An off-centre donor in a flat parabolic wire and a perpendicular magnetic field

The confinement has ω_x = 2, and B = 1 lies along z. In effective atomic units and without spin, H = ½(p + A)² + 2(x − 2)² − 1/r, with A = (0, x). Enclose E, the lowest level, in the 2D continuum.

Bounds, including intermediate ones, are rounded outwards (lower ones down, upper ones up), and each ε up to which W ≥ 0 is proved is rounded down. Gaps and percentages come from the printed numbers.

Expanded, H = H₀ − 1/r with H₀ = ½p² + 2.5x² − 8x + x p_y + 8. Its normal modes have Ω⁴ − 5Ω² = 0, or Ω = 0 and 2.236. So its spectrum starts at E₀ ≈ 1.118.

By the diamagnetic inequality, 0.47(p + A)² − 1/r ≥ −2/0.94. The rest of H is at least 0.2467, so E ≥ −1.8810. Giving 0.215p² to the attraction puts its level n = 1/2 at −2/0.43. Then H₀ − 0.215p² has Ω⁴ − 2.85Ω² = 0, or Ω = 0 and 1.6882; and a classical minimum of −344/185, so it's at least −1.0154. Together, E ≥ −5.6666. From above, the trial function e^(−λr) with n, m = 1/2, 0 has ⟨H⟩ = 0.5λ² − 2λ + 8 + 1.875/λ², and λ = 2.3 gives E ≤ 6.3995.

To prove E ≥ ε, show that H − ε has no negative eigenvalue. For a share t of the kinetic energy, write H − ε = [t(p² + λ²)/2 − 1/r] + W. The bracket is diagonal in the Sturmians, which are Coulomb functions with the common exponent λ and ⟨1/r⟩ = 1. Its entries are tλn − 1, with n = radial nodes + |m| + ½, so only the first few are negative. If W ≥ 0, then W ≥ WP(PWP)⁻¹PW for any projector P (Aronszajn), and with P on a few Sturmians that leaves a finite matrix. For one function φ, with w = ⟨s, Wφ⟩ on each Sturmian s, the determinant changes sign, so that one negative eigenvalue is lifted, if ⟨φ, Wφ⟩ + Σw²/(tλn − 1) < 0. Sturmians left out of a table have w = 0.

Take t = 0.18, λ = 4 and ε = −0.9. Then H₀ − 0.09p² has Ω⁴ − 4.1Ω² = 0, or Ω = 0 and 2.02485; and a classical minimum of −72/155, so it's at least 0.54790. That is at least ε + tλ²/2 = 0.54, so W ≥ 0. For the single Sturmian φ with n, m = 1/2, 0,
  Wφ = [1.64/r + 0.9 + 2.5x² − 8x + x p_y]φ.
The table has each operator's element between s and φ at λ = 1. By scaling, w is their sum with the weights 0.9/4 = 0.225, 2.5/4³ ≈ 0.039063, −8/4² = −0.5 and 1/4 = 0.25, plus 1.64 for s = φ.
s (n, m) | overlap | x² | x | x p_y | w | tλn − 1 | w²/(tλn − 1)
1/2, 0 | 1/2 | 3/8 | 0 | 0 | 1.767 | −0.64 | −4.879
3/2, 0 | −1/2 | −9/8 | 0 | 0 | −0.1564 | 0.08 | 0.3058
3/2, 1 | 0 | 0 | 3√2/8 | 0 | −0.2652 | 0.08 | 0.8791
3/2, −1 | 0 | 0 | 3√2/8 | 0 | −0.2652 | 0.08 | 0.8791
5/2, 0 | 0 | 9/8 | 0 | 0 | 0.04395 | 0.8 | 0.0024
5/2, 1 | 0 | 0 | −√6/8 | 0 | 0.1531 | 0.8 | 0.02930
5/2, −1 | 0 | 0 | −√6/8 | 0 | 0.1531 | 0.8 | 0.02930
5/2, 2 | 0 | 5√6/16 | 0 | √6/8 | 0.1064 | 0.8 | 0.014
5/2, −2 | 0 | 5√6/16 | 0 | −√6/8 | −0.04665 | 0.8 | 0.0027
7/2, 0 | 0 | −3/8 | 0 | 0 | −0.01465 | 1.52 | 1.4e-4
7/2, 2 | 0 | −√30/16 | 0 | 0 | −0.01337 | 1.52 | 1.2e-4
7/2, −2 | 0 | −√30/16 | 0 | 0 | −0.01337 | 1.52 | 1.2e-4
The last column and ⟨φ, Wφ⟩ = 1.767 add up to −0.97 < 0. That lifts the bracket's only negative entry, so E ≥ −0.9.

Now P takes all Sturmians with n ≤ N. The upper bound is Rayleigh–Ritz's in the same shells, with its own λ, and both are checked in interval arithmetic.
N | functions | λ | t | lower | upper | gap/binding | seconds, given λ
1/2 | 1 | 4 | 0.18 | −0.9 | 6.4 | 18 | 0.02
3/2 | 4 | 3.5 | 0.13 | −0.07 | 3.5 | 8.8 | 0.01
5/2 | 9 | 3 | 0.11 | 0.30 | 2.5 | 5.5 | 0.01
9/2 | 25 | 3 | 0.078 | 0.54 | 1.45 | 2.3 | 0.02
13/2 | 49 | 4 | 0.047 | 0.615 | 0.99 | 0.93 | 0.02
19/2 | 100 | 4 | 0.043 | 0.658 | 0.774 | 0.29 | 0.04
27/2 | 196 | 4 | 0.04 | 0.691 | 0.7229 | 0.079 | 0.1
39/2 | 400 | 5 | 0.0268 | 0.7111 | 0.71503 | 0.0097 | 1
51/2 | 676 | 5 | 0.0266 | 0.71402 | 0.71449 | 0.0012 | 4
With E₀ ≈ 1.118034, the binding energy obeys 0.40354 ≤ E₀ − E ≤ 0.40402, and relative gaps use its lower end. The earlier lower bounds fall short of the best upper one by 643% (diamagnetic inequality), 1580% (shared kinetic energy) and 400% (one-function projection).

Perturbation theory from −2 adds 8.46875 at first order, and −0.2426 (|m| = 0), −5.25 (|m| = 1) and −0.1766 (|m| = 2) at second order. Its total, 0.7996, is above the best upper bound by 21% of the binding energy.

Keeping only the lowest angular momenta, at N = 27/2 and the same λ, with t searched afresh:
max abs(m) | its weight in ψ at N = 51/2 (uncertified) | lower | upper
0 | 0.0260 | −0.9 | 6.4
1 | 0.0739 | −0.09 | 3.1
2 | 0.1358 | 0.30 | 2.1
3 | 0.2083 | 0.47 | 1.48
4 | 0.2364 | 0.55 | 1.14

At N = 27/2 and λ = 4, a small t leaves more Sturmians with tλn < 1, and a large t makes W ≥ 0 fail sooner:
t | 1/(tλ) | W ≥ 0 is proved up to ε = | lower
0.004 | 62.5 | 1.0757 | none found
0.01 | 25.0 | 1.0121 | none found
0.02 | 12.5 | 0.9057 | 0.20
0.04 | 6.25 | 0.6912 | 0.691
0.08 | 3.13 | 0.2546 | 0.254

The best Ritz function's moments (uncertified), with the first trial's in brackets, are ⟨1/r⟩ ≈ 0.463 (4.60), ⟨x²⟩ ≈ 4.03 (0.142), ⟨y²⟩ ≈ 2.06 (0.142), ⟨x⟩ ≈ 1.95 (0) and ⟨L_z⟩ ≈ −3.61 (0).

Varying B:
B | E₀ | binding at least | at most
0.35 | 1.015 | 0.39627 | 0.39704
0.7 | 1.059 | 0.3993 | 0.4011
1 | 1.118 | 0.40354 | 0.40402
1.4 | 1.221 | 0.407 | 0.420